The scattering length of the potential r²e^(−r²) in the s wave, bounded by its Born series

In the continuum in three dimensions, H = −∇² + g v(r) (ħ = 1, mass ½), with v(r) = r²e^(−r²). At zero energy and ℓ = 0 the radial function R approaches 1 − a/r. How tightly do N Born terms confine a at g = 15 and g = −1.9, and what changes with ℓ = 1?

Bounds are rounded outwards (lower ones down, upper ones up), as is the limit on the eigenvalues x, but coefficients in formulas go to the nearest. Percentages, except shares of μ, come from the printed numbers.

In the Born series a = m₀g − m₁g² + m₂g³ − …, each order inserts v and the zero-energy Green function 1/max(r, s) once more. Piecewise Taylor polynomials enclose these nested integrals in 0.2 s:

m₀ = ∫ r² v dr = 3√π/8 ≈ 0.6646702
m₁ ≈ 0.2643710, m₂ ≈ 0.1078925, m₃ ≈ 0.04412657, m₄ ≈ 0.01805096, m₅ ≈ 0.007384308, m₆ ≈ 0.003020788

These are moments of a positive measure μ on the eigenvalues x of the Birman–Schwinger kernel K = √v (−∇²)⁻¹ √v, and a = ∫ g dμ/(1 + gx). Here Tr K = 1/2 = 0.5 and Tr K² ≈ 0.16952, which exceeds each x², so 0 < x < 1/2.4. For g > −2.4, Jensen's inequality for dμ shows that 0.664670g/(1 + 0.397748g) is below a for repulsion and above it for attraction. For x dμ it gives a ≤ 0.664670g − 0.264371g²/(1 + 0.408110g). For (1 − 2.4x)dμ, whose mean is (m₁ − 2.4m₂)/(m₀ − 2.4m₁) ≈ 0.179890, it gives a ≥ 0.0531089g/(1 + 0.179890g) + 0.611561g/(1 + 5g/12). With m₀m₂ − m₁² ≈ 0.0018209, m₀m₃ − m₁m₂ ≈ 0.00080598 and m₁m₃ − m₂² ≈ 0.000025000, the two-point Gauss rule sharpens the first formula to (0.664670g + 0.0298306g²)/(1 + 0.442628g + 0.0137294g²). Decimals are shown rounded, while these formulas, the Born sums and the bounds use unrounded ones. The tables use such rules for N moments, fixing nodes at the ends of the range as needed (Radau, Lobatto), and gaps are relative to a as found by direct integration.

At g = 15 the series diverges, its radius being below m₀/m₁ ≈ 2.514:
N | Born sum | lower | upper | gap
1 | 9.970 | 1.37 | 9.98 | 553%
2 | −49.51 | 1.43 | 1.77 | 22%
3 | 314.6 | 1.480 | 1.618 | 8.9%
4 | −1919 | 1.5549 | 1.604 | 3.2%
5 | 11790 | 1.5554 | 1.55868 | 0.21%
6 | −72320 | 1.558157 | 1.55860 | 0.028%
7 | 443800 | 1.558161 | 1.5581826 | 0.0014%
Direct integration (uncertified) gives 1.5581808, so the upper bound has 93% of the slack at N = 4.

At g = −1.9 the sector has no bound state, since 1.9 < 2.4:
N | Born sum | lower | upper | gap
1 | −1.263 | −6.07 | −1.26 | 87%
2 | −2.217 | −5.85 | −5.16 | 12%
3 | −2.957 | −5.74 | −5.512 | 4.1%
4 | −3.532 | −5.599 | −5.53859 | 1.1%
5 | −3.979 | −5.5403 | −5.5389451 | 0.024%
6 | −4.327 | −5.538983 | −5.538953050 | 0.00054%
Direct integration (uncertified) gives −5.538953110, so the four-term sum misses by 36% and the Gauss rule by 0.0066%.

With ℓ = 1, R approaches r − a/r²:
m₀ = ∫ r⁴ v dr/3 = 5√π/16 ≈ 0.5538918
m₁ ≈ 0.04487778, m₂ ≈ 0.004301234, m₃ ≈ 0.0004251370
Now Tr K = 1/6 ≈ 0.16667 and Tr K² ≈ 0.010847, so 0 < x < 1/9.6. For g > −9.6, 0.170860g/(1 + 0.0291386g) + 0.383032g/(1 + 5g/48) ≤ a ≤ 0.553892g − 0.0448778g²/(1 + 0.0958433g). At g = 15 that is 4.025 ≤ a ≤ 4.167, around the integrated 4.0849, a gap of 3.5% instead of 8.9%. The Gauss rule (0.553892g + 0.0189457g²)/(1 + 0.115227g + 0.00157055g²) gives a ≥ 4.0791. Numerically, the largest x is 1/10.02 instead of 1/2.444, and its share of μ 77% instead of 97%.